Raising a lower bound a few operators at a time: two Si–H σ bonds of disilene with its Si2–H5 and Si2–H6 bonds stretched to 1.90 Å, in a state of higher spin

Disilene (H₄Si₂, SMILES [SiH2]=[SiH2], with its heavy atoms numbered from the left), with its Si2–H5 and Si2–H6 bonds stretched from 1.47 to 1.90 Å. We keep 4 electrons in 4 atom-centred combinations of RHF/cc-pVDZ orbitals, and freeze the other 28. They are 1 = sp(Si2→H5), 2 = s(H5), 3 = sp(Si2→H6), 4 = s(H6).

Let a_p and b_p remove an up and a down electron from orbital p, and E_pq = a_p†a_q + b_p†b_q. Then H = Σ h_pq E_pq + ½ Σ (pq|rs) (E_pq E_rs − δ_qr E_ps) is defined by these rounded integrals, with h_pq = h_qp and (pq|rs) = (qp|rs) = (rs|pq). Any others are set to zero. That can drop small repulsion integrals. With that and the rounding, this H is only a model of the active space. Energies are in millihartree.
h11 = −1198, h22 = −1203, h33 = −1198, h44 = −1203, h12 = −173, h13 = −94, h14 = 8, h23 = 8, h24 = 10, h34 = −173
(11|11) = 440, (11|22) = 327, (11|33) = 364, (11|44) = 239, (22|22) = 697, (22|33) = 239, (22|44) = 174, (33|33) = 440, (33|44) = 327, (44|44) = 697
(12|12) = 9, (13|13) = 34, (14|14) = 3, (23|23) = 3, (34|34) = 9
(11|12) = 5, (11|13) = 15, (11|14) = −2, (11|23) = −4, (11|24) = −2, (11|34) = −10, (22|13) = 13, (22|23) = −13, (22|24) = −2, (22|34) = −7, (33|12) = −10, (33|13) = 15, (33|14) = −4, (33|23) = −2, (33|24) = −2, (33|34) = 5, (44|12) = −7, (44|13) = 13, (44|14) = −13, (44|24) = −2
(13|14) = −5, (13|23) = −5

Here we take a higher spin than the mean field has, and keep the same orbitals and geometry.

E₀ is the lowest energy of this finite-basis H for N↑ = 3 up and N↓ = 1 down electrons. Write u_p = a_p†a_p and d_p = b_p†b_p for the occupations. ⟨H⟩ is linear in the moments, the expectation values of normal-ordered products, which make up the reduced density matrices (RDMs). As H is real, we can take the state to be real, so that a product and its adjoint have the same moment. Minimizing ⟨H⟩ over all values of the moments that meet a chosen set of necessary conditions is a semidefinite program, and gives a lower bound (the variational 2-RDM method, or bootstrap).

The N-representability conditions that we impose are:
- Sum rules: ⟨(N↑ − 3)X⟩ = ⟨(N↓ − 1)X⟩ = 0, where X is 1, a_p†a_q or b_p†b_q.
- Box bounds: a product of occupations has a moment between 0 and 1, and any other moment is within ±0.5.
- ⟨A†A⟩ ≥ 0 for each single operator A that is a product of one or two creators or annihilators.
- The square O†O has ⟨O†O⟩ ≥ 0 for every real combination O of the operators in a chosen basis, so that their moment matrix ⟨A†B⟩ is positive semidefinite. It has a block for each way of changing N↑ and N↓: a†a (with b†b and 1), a†b, b†a, aa, ba, bb, a†a†, a†b†, b†b†, a, b, a† and b†. Complete blocks give the P (pair), Q (hole pair) and G (particle–hole) conditions.

This H is small enough to diagonalize, so we do that first. To make a trial state, we take the main kets of the exact lowest state, and optimize and round their amplitudes. This trial state, which we don't normalize, gives an upper bound. In its kets, pq creates the singlet pair a_p†b_q† + a_q†b_p†, pp creates a_p†b_p†, and a lone p creates a_p†.
ψ = 50|24 1 3⟩ − 49|13 2 4⟩ + 41|22 3 4⟩ − 41|44 1 2⟩ + 32|11 3 4⟩ − 32|33 1 2⟩ − 25|11 2 4⟩ − 25|33 2 4⟩ + 14|22 1 4⟩ + 14|44 2 3⟩ − 11|11 2 3⟩ − 11|33 1 4⟩ + 6|22 1 3⟩ + 6|44 1 3⟩
Its energy is U ≈ −3438.812. The orbitals hold 0.96, 1.04, 0.96 and 1.04 electrons. By the gap we mean U minus the lower bound, and by a gain or loss a rise or fall of the lower bound. We also solve with complete blocks beforehand, and use that bound and E₀ to judge our progress and decide when to stop.

We start with the operators that act only within orbitals {1, 2} or {3, 4}:
Complete blocks: a, b, a†, b†
Block a†a: 1, u1, a1†a2, a2†a1, u2, u3, a3†a4, a4†a3, u4, d1, b1†b2, b2†b1, d2, d3, b3†b4, b4†b3, d4
Block a†b: a1†b1, a1†b2, a2†b1, a2†b2, a3†b3, a3†b4, a4†b3, a4†b4
Block b†a: b1†a1, b1†a2, b2†a1, b2†a2, b3†a3, b3†a4, b4†a3, b4†a4
Block aa: a2a1, a4a3
Block ba: b1a1, b2a1, b1a2, b2a2, b3a3, b4a3, b3a4, b4a4
Block bb: b2b1, b4b3
Block a†a†: a1†a2†, a3†a4†
Block a†b†: a1†b1†, a1†b2†, a2†b1†, a2†b2†, a3†b3†, a3†b4†, a4†b3†, a4†b4†
Block b†b†: b1†b2†, b3†b4†
The bound is then −3565.8.

At each step we look for single operators or small groups that would rule out the current minimizer, and shortlist them, mainly by cheap estimates that use ψ. We try each candidate by solving again, and keep the one that raises the bound most per operator. Those that we show or work through are picked afterwards: the winner, and a sample that favours large gains and violations. Choices are made before rounding, and ties or very near ties are broken arbitrarily. Gains, losses and computed bounds follow from the rounded gaps, so a very small gain or loss shows as zero. Moments, matrix entries, weights and other diagnostics are each rounded from unrounded values, so they can disagree in the last digits, or show as zero when small. Numbers are computed in floating point unless they are called proved. Proved bounds are rounded outwards, and the windows between them come from the printed numbers. By the minimizer we mean the optimal moments, taken near their analytic centre if they aren't unique.

In tables, O combines the new operators, and perhaps some already in the basis, so that its square has a negative average at the minimizer.

Steps 1 to 5, showing only what we keep:
step | gap | add | O | ⟨O†O⟩ | in ψ | gain
1 | 127.0 | a1†a4 | a1†a4 + 0.8 d2 − 0.8 d4 | −1.0 | 0.66 | 18.4
2 | 108.6 | a3†a2 | a3†a2 − 0.8 d2 + 0.8 d4 | −1.0 | 0.66 | 18.8
3 | 89.8 | b2†b3 | b2†b3 − 0.8 u2 + 0.8 u4 | −1.1 | 0.55 | 16.7
4 | 73.1 | b1†b4 | b1†b4 + 0.7 u2 − 0.7 u4 | −1.1 | 0.50 | 19.9
5 | 53.2 | b3†b2 | a1†a2 + a3†a2 − 0.9 b3†b2 | −0.30 | 0.49 | 13.2

The dual solution is a certificate: it writes ⟨H⟩ as the bound plus nonnegative terms, such as weighted squares. A term's slack is its value in ψ, so the slacks add up to the gap and show where the bound, or ψ, falls short. In a tight certificate, an operator's square can therefore have a large weight only if the operator nearly annihilates ψ. A certificate's split into squares isn't unique, so squares that we quote in different places can come from different splits. If a square averages to −v at the minimizer, forcing it up to zero should raise the bound by about kv²/2, where k is its stiffness. A new operator often gains more than that, since it allows other squares too. One extra solve gives the stiffness of every square: 1/k = gᵀ(∇²Φ)⁻¹g, where g is the gradient of that average with respect to the independent moments, and Φ = −μ Σ log det is the interior-point solver's barrier, summed over the blocks and scalar inequalities, at the central path's point with μ = gap/200. These estimates can be a poor guide, so we leave them out at steps where box bounds account for much of the gap.

Step 6. The gap is 40.0. We try 48 candidates, and show 12.
Terms with most slack, taking at most one from each block: the square of b3†b4 + 0.94 a1†a4 − 0.92 b1†b4 − 0.89 d2 + … with weight 16 has 12; the square of a1†b1† + 0.68 a2†b1† − 0.67 a2†b2† + 0.5 a3†b3† + … with weight 55 has 3.6.
(a) The minimizer has ⟨d2a1†a3⟩ = 0.5 (0.03 in ψ; coefficient 26 in ⟨H⟩, counting every term with this moment), ⟨u1⟩ = 0.71, ⟨d2⟩ = 0.16 and ⟨u1u3⟩ = 0.34. For O = d2 − 0.8 a3†a1,
⟨O†O⟩ = ⟨d2⟩ + 0.64[⟨u1⟩ − ⟨u1u3⟩] − 1.6⟨d2a1†a3⟩ = 0.16 + 0.24 − 0.80 = −0.40, against 0.39 in ψ.
Adding a3†a1 would give the enlarged matrix the lowest eigenvalue −0.71, whose eigenvector's square has stiffness 16, which suggests a gain of 4.0. It gains 5.5.
(b) The minimizer has ⟨d4a1†a3⟩ = 0.5 (0.03 in ψ; coefficient 26 in ⟨H⟩), ⟨d4⟩ = 0.26, ⟨u1d4⟩ = 0.26 and ⟨u3d4⟩ = 0.14. For O = a1†b4 + 0.9 a3†b4,
⟨O†O⟩ = [⟨d4⟩ − ⟨u1d4⟩] + 0.81[⟨d4⟩ − ⟨u3d4⟩] − 1.8⟨d4a1†a3⟩ = 0.00 + 0.10 − 0.90 = −0.80, against 0.031 in ψ.
Adding a1†b4 would give eigenvalue −0.51 and stiffness 39, so we expect 5.1. It gains 6.5.
(c) The minimizer has ⟨a1†b4†b3a4⟩ = −0.164 (−0.07 in ψ; coefficient 0 in ⟨H⟩), ⟨d3a1†a4⟩ = −0.123 (−0.05 in ψ; coefficient −8 in ⟨H⟩), ⟨u1d3⟩ = 0.30 (0.21 in ψ), ⟨d3⟩ = 0.318, ⟨u1u4⟩ = 0.50, ⟨d3d4⟩ = 0 and ⟨u1b3†b4⟩ = 0.26. For O = a4†a1 + 0.9 d3 + 0.9 b4†b3 − 0.7 u1,
⟨O†O⟩ = [⟨u1⟩ − ⟨u1u4⟩] + 0.81⟨d3⟩ + 0.81[⟨d3⟩ − ⟨d3d4⟩] + 0.49⟨u1⟩ + 1.8⟨d3a1†a4⟩ + 1.8⟨a1†b4†b3a4⟩ − 1.26⟨u1d3⟩ − 1.26⟨u1b3†b4⟩ = 1.073 (diagonal) − 1.222 (cross terms) = −0.149, against 0.21 in ψ.
Adding a4†a1 would give eigenvalue −0.15 and stiffness 560, so we expect 6.3. It gains 6.7.
Gains from other candidates: b4†b1 → 8.8; b3a1 → 0.5; b2a3 → 2.7; b3b2 → 1.0; a1†a4† → 0.2; a1†b3† and a3†b1† → 8.0; a1†b4† → 3.4; a2†b4† → 0.6; a4†b2† → 0.3.
We keep b4†b1, which moves an electron from sp(Si2→H5) to s(H6). The new certificate has b4†b1 in the square of b4†b3 − 0.77 a4†a3 − 0.49 b4†b1 − 1.08 + …, with weight 50, and its cross terms with b4†b1 supply −49 of the coefficient −188 of ⟨b1†b3⟩ in ⟨H⟩.

Step 7. The gap is 31.2. We try 47 candidates, and show 6.
Slack in each block or other part of the certificate, leaving out any that rounds to zero: box bounds 6.4, single operators 1.1, a†a 17.6, a†b 0.9, ba 1.8, a†b† 3.2, a† 0.2.
The off-diagonal moments that lower the minimizer's energy most, relative to ψ, are ⟨a1†b3†b1a3⟩ = −0.15 (0.14 in ψ; coefficient 68 in ⟨H⟩), ⟨a1†a3⟩ = 0.29 (0.21 in ψ; coefficient −188 in ⟨H⟩) and ⟨d1a1†a3⟩ = −0.36 (0.07 in ψ; coefficient 30 in ⟨H⟩).
The minimizer has ⟨d1a2†a3⟩ = −0.16 (−0.05 in ψ; coefficient −8 in ⟨H⟩), ⟨a2†b1†b2a3⟩ = −0.18 (−0.07 in ψ; coefficient 0 in ⟨H⟩), ⟨u3⟩ = 0.67, ⟨d1⟩ = 0.29, ⟨u2u3⟩ = 0.5, ⟨u3d1⟩ = 0.27, ⟨d1d2⟩ = 0 and ⟨u3b1†b2⟩ = 0.22. For O = a2†a3 + 0.8 d1 + 0.8 b2†b1 − 0.5 u3,
⟨O†O⟩ = [⟨u3⟩ − ⟨u2u3⟩] + 0.64⟨d1⟩ + 0.64[⟨d1⟩ − ⟨d1d2⟩] + 0.25⟨u3⟩ + 1.6⟨d1a2†a3⟩ + 1.6⟨a2†b1†b2a3⟩ − 0.8⟨u3d1⟩ − 0.8⟨u3b1†b2⟩ = 0.71 (diagonal) − 0.94 (cross terms) = −0.23, against 0.18 in ψ.
Adding a2†a3 would give eigenvalue −0.20 and stiffness 380, so we expect 7.6. It gains 6.2.
Other candidates:
add | lowest eigenvector of the enlarged matrix | eigenvalue −v | eigenvector's square in ψ | k | kv²/2 | gain
a1†a3 | 0.7 a1†a3 − 0.4 d2 + 0.3 d3 − 0.3 d4 + … | −0.73 | 0.18 | 15 | 4.0 | 4.5
a4†a1 | 0.6 a4†a1 + 0.4 b4†b3 + 0.3 d3 − 0.2 u1 + … | −0.20 | 0.067 | 380 | 7.6 | 6.2
b1a3 | 0.6 b1a3 + 0.6 b1a1 + 0.5 b3a3 − 0.2 b4a3 + … | −0.31 | 0.20 | 6.0 | 0.3 | 1.1
b2a3 | 0.7 b2a1 − 0.6 b2a3 − 0.3 b1a2 − 0.1 b2a2 + … | −0.43 | 0.055 | 70 | 6.5 | 2.8
a1†b3†, a3†b1† | 0.5 a1†b1† + 0.5 a3†b3† + 0.5 a1†b3† + 0.5 a3†b1† + … | −0.94 | 0.055 | 53 | 23 | 8.1
We keep a2†a3, which moves an electron from sp(Si2→H6) to s(H5).

Step 8. The gap is 24.99. We try 47 candidates, and show 7.
(a) The minimizer has ⟨d2a1†a3⟩ = 0.5 (0.03 in ψ; coefficient 26 in ⟨H⟩), ⟨d4a1†a3⟩ = 0.5 (0.03 in ψ; coefficient 26 in ⟨H⟩), ⟨u1⟩ = 0.75, ⟨d2⟩ = 0.14, ⟨d4⟩ = 0.30, ⟨u1u3⟩ = 0.35 and ⟨d2d4⟩ = 0. For O = a3†a1 − 0.9 d2 − 0.7 d4,
⟨O†O⟩ = [⟨u1⟩ − ⟨u1u3⟩] + 0.81⟨d2⟩ + 0.49⟨d4⟩ − 1.8⟨d2a1†a3⟩ − 1.4⟨d4a1†a3⟩ + 1.26⟨d2d4⟩ = 0.40 + 0.11 + 0.15 − 0.90 − 0.70 + 0.00 = −0.94, against 0.51 in ψ.
Adding a3†a1 gains 3.96.
(b) The minimizer has ⟨a1†b4†b3a4⟩ = −0.20 (−0.07 in ψ; coefficient 0 in ⟨H⟩), ⟨d3a1†a4⟩ = −0.15 (−0.05 in ψ; coefficient −8 in ⟨H⟩), ⟨u1d3⟩ = 0.32 (0.21 in ψ), ⟨d3⟩ = 0.36, ⟨u1u4⟩ = 0.50, ⟨d3d4⟩ = 0 and ⟨u1b3†b4⟩ = 0.29. For O = a4†a1 + 0.9 d3 + 0.9 b4†b3 − 0.7 u1,
⟨O†O⟩ = [⟨u1⟩ − ⟨u1u4⟩] + 0.81⟨d3⟩ + 0.81[⟨d3⟩ − ⟨d3d4⟩] + 0.49⟨u1⟩ + 1.8⟨d3a1†a4⟩ + 1.8⟨a1†b4†b3a4⟩ − 1.26⟨u1d3⟩ − 1.26⟨u1b3†b4⟩ = 1.20 (diagonal) − 1.40 (cross terms) = −0.20, against 0.21 in ψ.
Adding a4†a1 gains 5.81.
Gains from other candidates: a1†a3 → 5.15; a3†b2 → 2.87; b1†a3 and b1†a4 → 1.24; b4a1 → 3.18; a1†b4† → 1.91.
We keep a4†a1, which moves an electron from sp(Si2→H5) to s(H6).

Step 9. The gap is 19.18. We try 45 candidates, and show 9.
Slack by part: box bounds 6.4, a†a 6.7, a†b 0.3, ba 4.1, a†b† 1.7.
Terms with most slack: the square of b1a1 + b3a3 − 0.42 b1a2 − 0.42 b3a4 + … with weight 21 has 4.0; 4.0(0.5 − ⟨d2a1†a3⟩) has 1.9.
Off the diagonal, the energy is lowered most by ⟨d1a1†a3⟩ = −0.38 (0.07 in ψ; coefficient 30 in ⟨H⟩), ⟨d3a1†a3⟩ = −0.38 (0.07 in ψ; coefficient 30 in ⟨H⟩) and ⟨a1†b3†b1a3⟩ = −0.04 (0.14 in ψ; coefficient 68 in ⟨H⟩).
add | O | ⟨O†O⟩ | in ψ | gain
a1†a3 | a1†a3 − 0.8 d2 − 0.8 d4 | −1.0 | 0.51 | 3.90
a3†a1 | a3†a1 − 0.8 d2 − 0.8 d4 | −1.0 | 0.51 | 3.90
a1†b4 | a1†b4 + 0.9 a3†b4 | −0.82 | 0.031 | 2.49
a2†b3 | a2†b3 + 0.9 a2†b1 | −0.46 | 0.092 | 1.80
b4a1 | b4a3 − 0.9 b4a1 | −0.60 | 0.30 | 2.18
b1a4 | b3a4 − 0.9 b1a4 | −0.45 | 0.081 | 1.46
b3b1, b4b2 | b3b1 + b4b2 | −0.027 | 0 | 0.56
a1†b3†, a3†b1† | a1†b1† + 0.8 a3†b1† + 0.5 a1†b3† | −1.0 | 0.19 | 8.00
a4†b2† | a4†b4† − 0.8 a1†b2† + 0.8 a2†b1† + 0.8 a4†b3† + 0.6 a4†b2† | −0.057 | 0.051 | 0.00
We keep a1†b3† and a3†b1†.

Step 10. The gap is 11.18. We try 39 candidates, and show 13.
Slack by part: a†a 6.6, a†b 0.4, ba 0.5, a†b† 3.7.
Terms with most slack: the square of a1†b1† + a3†b3† − 0.44 a2†b2† − 0.44 a4†b4† + … with weight 25 has 3.6; the square of d4 + 0.97 d3 + 0.86 u3 − 1.54 + … with weight 48 has 1.8.
(a) The minimizer has ⟨u1b1†b3⟩ = 0.32 (0.11 in ψ; coefficient 30 in ⟨H⟩), ⟨u1d1⟩ = 0.10 and ⟨u1d3⟩ = 0.24. For O = b1a1 − 0.8 b3a1,
⟨O†O⟩ = ⟨u1d1⟩ + 0.64⟨u1d3⟩ − 1.6⟨u1b1†b3⟩ = 0.10 + 0.15 − 0.51 = −0.26, against 0.056 in ψ.
Adding b3a1 would give eigenvalue −0.24 and stiffness 73, so we expect 2.1. It gains 3.50.
(b) The minimizer has ⟨u1u3⟩ = 0.36 (0.43 in ψ) and ⟨u2⟩ = 0.818 (0.786 in ψ). For A = a1†a2† and B = a1†a3†,
⟨A†A⟩ = 1 − ⟨u1⟩ − ⟨u2⟩ + ⟨u1u2⟩ = 0
⟨A†B⟩ = −⟨a2†a3⟩ + ⟨u1a2†a3⟩ = −0.008, ⟨B†B⟩ = 1 − ⟨u1⟩ − ⟨u3⟩ + ⟨u1u3⟩ = 0
So O = A + B has ⟨O†O⟩ = −0.016, against 0 in ψ.
Adding a1†a3† would give eigenvalue −0.011 and stiffness 1600, so we expect 0.10. It gains 0.08.
(c) The minimizer has ⟨u3b1†b3⟩ = 0.32 (0.11 in ψ; coefficient 30 in ⟨H⟩), ⟨a1†b3†b1a3⟩ = −0.04 (0.14 in ψ; coefficient 68 in ⟨H⟩), ⟨u3d1⟩ = 0.24, ⟨u3d3⟩ = 0.10, ⟨d1a1†a3⟩ = 0.12, ⟨d3a1†a3⟩ = 0.12 and ⟨a1†b1†b3a3⟩ = −0.03. For O = b1a1 + b3a3 − 0.9 b3a1 − 0.9 b1a3,
⟨O†O⟩ = ⟨u1d1⟩ + ⟨u3d3⟩ + 0.81⟨u1d3⟩ + 0.81⟨u3d1⟩ + 2⟨a1†b1†b3a3⟩ − 1.8⟨u1b1†b3⟩ − 1.8⟨d1a1†a3⟩ − 1.8⟨d3a1†a3⟩ − 1.8⟨u3b1†b3⟩ + 1.62⟨a1†b3†b1a3⟩ = 0.59 (diagonal) − 1.71 (cross terms) = −1.12, against 0.18 in ψ.
Adding b3a1 and b1a3 would give eigenvalue −0.36 and stiffness 110, so we expect 7.1. They gain 8.39, and separately they gain 3.50 and 3.50.
Gains from other candidates: a3†a1 → 1.15; b1†b3 → 1.53; b3†b1 → 1.53; a2†b4 → 0.01; a3†b2 → 0.66; b1a3 → 3.50; b3b1 and b4b2 → 0.63; a1†a3† and a2†a4† → 0.48; a2†b3† → 0.03; a2†b4† → 0.00.
We keep b3a1 and b1a3. To see why b1a1 and b3a1 go together, note that b1a1|11 2 4⟩ = b3a1|13 2 4⟩. These kets have amplitudes −25 and −49 in ψ, so they cancel in b1a1 − 0.51 b3a1. Its square averages to 0.042 in ψ, against 0.10 for b1a1 alone. The new certificate has b3a1 in the square of b1a1 + 0.98 b3a3 − 0.82 b2a2 − 0.53 b3a1 − 0.53 b1a3 + …, with weight 40, and its cross terms with b3a1 supply 23 of the coefficient 68 of ⟨a1†b3†b1a3⟩ in ⟨H⟩.

Step 11. The gap is 2.786. We try 37 candidates, and show 8.
Slack by part: single operators 0.37, a†a 1.58, a†b 0.03, ba 0.34, a†b† 0.47.
add | eigenvector | −v | in ψ | k | kv²/2 | gain
a1†a3 | 0.5 a1†a3 + 0.4 b2†b1 + 0.4 a2†a3 + 0.4 b3†b4 + … | −0.052 | 0.0067 | 0.25 | <0.001 | 0.416
a1†b3 | 0.7 a1†b3 − 0.5 a3†b4 − 0.3 a2†b1 − 0.3 a1†b1 + … | −0.053 | 0.0011 | 0.20 | <0.001 | 0.694
a3†b1 | 0.7 a3†b1 − 0.5 a1†b2 − 0.3 a4†b3 − 0.3 a3†b3 + … | −0.053 | 0.0011 | 0.20 | <0.001 | 0.694
a3†b2 | 0.7 a3†b2 − 0.5 a3†b3 − 0.5 a4†b4 + 0.2 a1†b2 + … | −0.040 | 0.0005 | 0.25 | <0.001 | 0.517
b3b1, b4b2 | 0.6 b3b1 + 0.6 b4b2 + 0.4 b2b1 − 0.4 b4b3 | −0.022 | 0 | 1300 | 0.31 | 0.544
b4b2 | 0.7 b4b2 + 0.5 b2b1 − 0.5 b4b3 | −0.011 | 0 | 2300 | 0.14 | 0.145
a1†a3†, a2†a4† | 0.6 a1†a3† + 0.6 a2†a4† + 0.4 a1†a2† − 0.4 a3†a4† | −0.022 | 0 | 970 | 0.23 | 0.539
a4†b1† | 0.5 a3†b1† + 0.5 a4†b1† + 0.5 a3†b3† + 0.3 a4†b3† + … | −0.031 | 0.0030 | 0.40 | <0.001 | 0.313
We keep a1†b3, which moves an electron from sp(Si2→H6) to sp(Si2→H5) and flips its spin. Note that a1†b3|33 2 4⟩ = −a3†b3|13 2 4⟩. These kets have amplitudes −25 and −49 in ψ, so they cancel in a1†b3 + 0.51 a3†b3. Its square averages to less than 0.00001 in ψ, against 0.036 for a1†b3 alone. The new certificate has a1†b3 in the square of a1†b3 + 0.9 a1†b2 + 0.82 a4†b3 + 0.53 a3†b3 − 0.51 a1†b1 + …, with weight 17, and its cross terms with a1†b3 supply 18 of the coefficient 30 of ⟨u1b1†b3⟩ in ⟨H⟩.

Step 12. The gap is 2.092. We try 40 candidates, and show 7.
Terms with most slack: the square of u4 − 0.5 d2 + 0.49 d4 − 1.47 + … with weight 66 has 0.44; the square of a3†b3† + 0.68 a1†b1† − 0.48 a4†b4† + 0.45 a1†b3† + … with weight 60 has 0.32.
add | eigenvector | −v | in ψ | k | kv²/2 | gain
a1†a3 | 0.5 a1†a3 + 0.5 a2†a3 + 0.5 b2†b1 − 0.3 d2 + … | −0.043 | 0.0049 | 0.24 | <0.001 | 0.315
a2†b3 | 0.7 a2†b3 − 0.5 a3†b3 − 0.5 a4†b4 − 0.1 a2†b1 + … | −0.032 | <0.0001 | 0.18 | <0.001 | 0.575
a3†b1 | 0.7 a3†b1 − 0.5 a1†b2 − 0.3 a4†b3 + 0.2 a4†b4 + … | −0.050 | 0.0009 | 0.14 | <0.001 | 0.403
a4†b1 | 0.7 a4†b1 − 0.5 a2†b2 − 0.4 a1†b1 + 0.2 a4†b4 + … | −0.031 | 0.0001 | 0.17 | <0.001 | 0.483
b4b1 | 0.7 b4b1 − 0.7 b2b1 + 0.05 b4b3 | −0.0082 | 0 | 2000 | 0.067 | 0.068
a1†a3† | 0.7 a1†a3† − 0.5 a3†a4† + 0.5 a1†a2† | −0.013 | 0 | 1200 | 0.10 | 0.099
a2†b4† | 0.5 a4†b3† + 0.5 a2†b1† − 0.4 a3†b4† + 0.2 a2†b4† + … | −0.011 | 0.0025 | 0.85 | <0.001 | 0.047
We keep a2†b3, which moves an electron from sp(Si2→H6) to s(H5) and flips its spin. Note that a2†b3|33 1 4⟩ = a3†b3|13 2 4⟩. These kets have amplitudes −11 and −49 in ψ, so they cancel in a2†b3 − 0.22 a3†b3. Its square averages to 0.000003 in ψ, against 0.0070 for a2†b3 alone. The new certificate has a2†b3 in the square of a2†b3 − 0.19 a3†b3 − 0.1 a1†b3 + 0.017 a2†b2 + …, with weight 75, and its cross terms with a2†b3 supply 2.5 of the coefficient 16 of ⟨b2†b3⟩ in ⟨H⟩.

Step 13. The gap is 1.517. We try 39 candidates, and show 10.
(a) The minimizer has ⟨d2b1†b4⟩ = 0.011 (0.000 in ψ; coefficient 0 in ⟨H⟩), ⟨d1d2⟩ = 0 and ⟨d2d4⟩ = 0. For O = b2b1 + b4b2,
⟨O†O⟩ = ⟨d1d2⟩ + ⟨d2d4⟩ − 2⟨d2b1†b4⟩ = 0.000 + 0.000 − 0.022 = −0.022, against 0 in ψ.
Adding b4b2 would give eigenvalue −0.015 and stiffness 1600, so we expect 0.18. It gains 0.159.
(b) The minimizer has ⟨a1†b1†b2a3⟩ = 0 (0.06 in ψ; coefficient 0 in ⟨H⟩), ⟨d1⟩ = 0.252, ⟨d2⟩ = 0.266, ⟨u1d2⟩ = 0.162, ⟨u2d2⟩ = 0.115, ⟨u3d1⟩ = 0.216, ⟨d2a1†a2⟩ = 0.124 and ⟨a2†b1†b2a3⟩ = −0.065. For O = a2†b2 − a3†b1 + 0.9 a1†b2,
⟨O†O⟩ = [⟨d2⟩ − ⟨u2d2⟩] + [⟨d1⟩ − ⟨u3d1⟩] + 0.81[⟨d2⟩ − ⟨u1d2⟩] + 2⟨a2†b1†b2a3⟩ − 1.8⟨d2a1†a2⟩ + 1.8⟨a1†b1†b2a3⟩ = 0.151 + 0.036 + 0.084 − 0.130 − 0.223 + 0.000 = −0.082, against 0.0082 in ψ.
Adding a3†b1 would give eigenvalue −0.050 and stiffness 0.10, so we expect less than 0.001. It gains 0.371.
(c) The minimizer has ⟨a2†a3⟩ = −0.105 (−0.133 in ψ; coefficient 16 in ⟨H⟩) and ⟨u2a1†a4⟩ = −0.118 (−0.133 in ψ; coefficient 0 in ⟨H⟩). For A = a1†a3†, B = a2†a4† and C = a1†a2†,
⟨A†A⟩ = 1 − ⟨u1⟩ − ⟨u3⟩ + ⟨u1u3⟩ = 0
⟨A†B⟩ = ⟨a1†a3†a4a2⟩ = −0.009, ⟨B†B⟩ = 1 − ⟨u2⟩ − ⟨u4⟩ + ⟨u2u4⟩ = 0
⟨A†C⟩ = −⟨a2†a3⟩ + ⟨u1a2†a3⟩ = −0.007, ⟨B†C⟩ = ⟨a1†a4⟩ − ⟨u2a1†a4⟩ = −0.005, ⟨C†C⟩ = 1 − ⟨u1⟩ − ⟨u2⟩ + ⟨u1u2⟩ = 0
So O = A + 0.9B + 0.8C has ⟨O†O⟩ = −0.035, against 0 in ψ.
Adding a1†a3† and a2†a4† would give eigenvalue −0.018 and stiffness 820, so we expect 0.13. They gain 0.215, and separately they gain 0.063 and 0.063.
Gains from other candidates: a2†a4 → 0.012; b1†b3 → 0.612; a3†b2 → 0.485; a4†b1 → 0.790; b3a2 → 0.402; b2a3 → 0.176; b4b1 → 0.061.
We keep a4†b1, which moves an electron from sp(Si2→H5) to s(H6) and flips its spin. Note that a4†b1|11 2 3⟩ = a4†b3|33 1 2⟩. These kets have amplitudes −11 and −32 in ψ, so they cancel in a4†b1 − 0.34 a4†b3. Its square averages to 0.000001 in ψ, against 0.0070 for a4†b1 alone. The new certificate has a4†b1 in the square of a4†b1 − 0.5 a4†b3 + 0.27 a4†b4 − 0.13 a1†b1 + …, with weight 51, and its cross terms with a4†b1 supply −50 of the coefficient −188 of ⟨b1†b3⟩ in ⟨H⟩.

Step 14. The gap is 0.727. We try 38 candidates, and show 10.
Slack by part: a†a 0.32, a†b 0.01, ba 0.17, a†b† 0.23.
add | eigenvector | −v | in ψ | k | kv²/2 | gain
a1†a3 | 0.6 b2†b1 + 0.5 a1†a3 + 0.5 a2†a3 − 0.2 d2 + … | −0.039 | 0.0040 | 0.066 | <0.001 | 0.085
b1†b3 | 0.6 b1†b3 + 0.5 a3†a4 − 0.4 b1†b4 + 0.2 u4 + … | −0.028 | 0.0048 | 0.090 | <0.001 | 0.207
a1†b4 | 0.7 a1†b4 − 0.5 a2†b2 − 0.4 a1†b1 − 0.1 a4†b4 + … | −0.034 | 0.0002 | 0.051 | <0.001 | 0.272
a3†b1 | 0.7 a3†b1 − 0.5 a1†b2 − 0.4 a4†b3 + 0.2 a4†b4 + … | −0.061 | 0.0005 | 0.043 | <0.001 | 0.411
b4a2 | 0.6 b2a1 − 0.5 b1a2 + 0.3 b4a2 + 0.3 b4a3 + … | −0.015 | 0.0033 | 0.19 | <0.001 | 0.052
b2a3 | 0.6 b1a1 + 0.5 b2a3 − 0.5 b1a3 − 0.3 b2a1 + … | −0.038 | 0.0040 | 0.071 | <0.001 | 0.110
b3b1 | 0.7 b3b1 − 0.6 b4b3 + 0.3 b2b1 | −0.0084 | 0 | 3000 | 0.11 | 0.090
b4b2 | 0.7 b4b2 + 0.6 b2b1 − 0.3 b4b3 | −0.0084 | 0 | 3000 | 0.11 | 0.090
a1†a4† | 0.7 a1†a4† − 0.6 a1†a2† − 0.4 a3†a4† | −0.0078 | 0 | 1800 | 0.055 | 0.070
a3†b2†, a4†b2† | 0.5 a1†b1† + 0.5 a3†b2† + 0.4 a4†b2† + 0.3 a1†b2† + … | −0.038 | 0.0033 | 0.060 | <0.001 | 0.057
We keep a3†b1, which moves an electron from sp(Si2→H5) to sp(Si2→H6) and flips its spin. Note that a3†b1|11 2 4⟩ = a3†b3|13 2 4⟩. These kets have amplitudes −25 and −49 in ψ, so they cancel in a3†b1 − 0.51 a3†b3. Its square averages to less than 0.00001 in ψ, against 0.036 for a3†b1 alone. The new certificate has a3†b1 in the square of a3†b1 − 0.32 a3†b3 + 0.27 a1†b1 − 0.17 a1†b3 + …, with weight 82, and its cross terms with a3†b1 supply −52 of the coefficient −188 of ⟨b1†b3⟩ in ⟨H⟩.

Step 15. The gap is 0.316. We try 34 candidates, and show 13.
Terms with most slack: the square of a1†b1† + a3†b3† + 0.6 a2†b1† + 0.6 a4†b3† + … with weight 50 has 0.11; the square of d2 − 0.81 u4 + 0.77 d3 + 0.84 + … with weight 62 has 0.07.
(a) The minimizer has ⟨a1†b2†b4a2⟩ = 0 (0.04 in ψ; coefficient 0 in ⟨H⟩). For A = a1†b4, B = a1†b1 and C = a2†b2,
⟨A†A⟩ = ⟨d4⟩ − ⟨u1d4⟩ = 0.009
⟨A†B⟩ = ⟨b1†b4⟩ − ⟨u1b1†b4⟩ = 0.042, ⟨B†B⟩ = ⟨d1⟩ − ⟨u1d1⟩ = 0.141
⟨A†C⟩ = −⟨a1†b2†b4a2⟩ = 0, ⟨B†C⟩ = −⟨a1†b2†b1a2⟩ = −0.143, ⟨C†C⟩ = ⟨d2⟩ − ⟨u2d2⟩ = 0.14
So O = A − 0.9B − 0.7C has ⟨O†O⟩ = −0.064, against 0.0014 in ψ.
Adding a1†b4 would give eigenvalue −0.034 and stiffness 0.018, so we expect less than 0.001. It gains 0.102.
(b) The minimizer has ⟨a1†a3†a4a2⟩ = −0.006 (0.000 in ψ; coefficient 0 in ⟨H⟩). For A = a1†a3† and B = a2†a4†,
⟨A†A⟩ = 1 − ⟨u1⟩ − ⟨u3⟩ + ⟨u1u3⟩ = 0
⟨A†B⟩ = ⟨a1†a3†a4a2⟩ = −0.0059, ⟨B†B⟩ = 1 − ⟨u2⟩ − ⟨u4⟩ + ⟨u2u4⟩ = 0
So O = A + B has ⟨O†O⟩ = −0.012, against 0 in ψ.
Adding a1†a3† and a2†a4† would give eigenvalue −0.0081 and stiffness 1100, so we expect 0.036. They gain 0.027, and separately they gain 0.014 and 0.014.
(c) The minimizer has ⟨a3†b4†b2a4⟩ = 0 (0.04 in ψ; coefficient 0 in ⟨H⟩). For A = a3†b2, B = a3†b3 and C = a4†b4,
⟨A†A⟩ = ⟨d2⟩ − ⟨u3d2⟩ = 0.009
⟨A†B⟩ = ⟨b2†b3⟩ − ⟨u3b2†b3⟩ = 0.042, ⟨B†B⟩ = ⟨d3⟩ − ⟨u3d3⟩ = 0.141
⟨A†C⟩ = −⟨a3†b4†b2a4⟩ = 0, ⟨B†C⟩ = −⟨a3†b4†b3a4⟩ = −0.143, ⟨C†C⟩ = ⟨d4⟩ − ⟨u4d4⟩ = 0.14
So O = A − 0.9B − 0.7C has ⟨O†O⟩ = −0.064, against 0.0014 in ψ.
Adding a3†b2 would give eigenvalue −0.034 and stiffness 0.018, so we expect less than 0.001. It gains 0.102.
Gains from other candidates: a2†a4 → 0.030; b2†b4 → 0.002; b3†b1 → 0.062; b4†b2 → 0.002; a2†b4 → 0.094; a4†b2 → 0.094; b4a1 → 0.000; b3b1 → 0.047; b4b1 and b3b2 → 0.009; b4b2 → 0.047.
We keep a1†b4, which moves an electron from s(H6) to sp(Si2→H5) and flips its spin.

With 17 operators added, the bound is −3439.026 and the gap is 0.214. We stop here, because little is left to gain in this way.

To judge what completing one block would gain, we can add up kv²/2 over the negative eigenvectors that it would have at the last minimizer:
block | lowest eigenvalue | Σ kv²/2 | gain
a†a | −0.037 | <0.001 | 0.197
a†b | −0.034 | <0.001 | 0.197
b†a | 0.0013 | 0 | 0.000
aa | 0.018 | 0 | 0.000
ba | −0.027 | <0.001 | 0.190
bb | −0.0065 | 0.078 | 0.069
a†a† | −0.0012 | 0.005 | 0.044
a†b† | −0.024 | <0.001 | 0.191
b†b† | 0.019 | 0 | 0.000
Completing every block, which gives all of P, Q and G, would leave a gap of 0.017. Adding the T1 and T2 conditions as well, ⟨O†O + OO†⟩ ≥ 0 for every cubic O, would leave 0.017.

To see which of the first 14 choices still matter, we take each out of the final basis in turn:
operators | gain when added | loss if removed now
a1†a4 | 18.4 | 0.253
a3†a2 | 18.8 | 0.384
b2†b3 | 16.7 | 0.120
b1†b4 | 19.9 | 0.147
b3†b2 | 13.2 | 0.187
b4†b1 | 8.8 | 0.147
a2†a3 | 6.2 | 0.269
a4†a1 | 5.81 | 0.369
a1†b3†, a3†b1† | 8.00 | 3.50
b3a1, b1a3 | 8.39 | 0.019
a1†b3 | 0.694 | 0.240
a2†b3 | 0.575 | 0.482
a4†b1 | 0.790 | 0.793
a3†b1 | 0.411 | 0.241

The sum-of-squares certificate for the conditions that we chose, rounded to rational numbers and verified in exact arithmetic, proves E₀ ≥ −3439.027. These are some of its main squares:
weight | operator | slack
324 | a2†b2† + 0.44 a1†b2† + 0.29 a2†b1† + 0.11 a1†b1† + … | 0.003
257 | a4†b4† + 0.46 a3†b4† + 0.21 a4†b3† − 0.11 a1†b1† + … | 0.006
242 | b2a2 − 0.52 b1a2 − 0.44 b2a1 + 0.19 b1a1 + … | 0.005
176 | b4a4 − 0.55 b3a4 − 0.52 b4a3 + 0.37 b3a3 + … | 0.006
114 | d2 − 0.72 u1 + 0.58 b1†b2 + 0.83 + … | 0.037
65 | d4 + 0.85 u4 − 0.74 a4†a3 + 0.73 b3†b4 + … | 0.035
The operator a2†b2† + 0.9 a1†b2† puts an electron into the bonding combination of s(H5) and sp(Si2→H5), φ2 + 0.9φ1 (where φ_p is orbital p), which already holds 0.98 up electrons. So its square averages to only 0.019 in ψ, against 0.069 for a2†b2† alone.

With the trial state, we have proved −3439.027 ≤ E₀ ≤ −3438.811, a window of 0.216. Our earlier diagonalization gave E₀ ≈ −3438.828, so the lower bound is off by 0.199 and the upper by 0.017.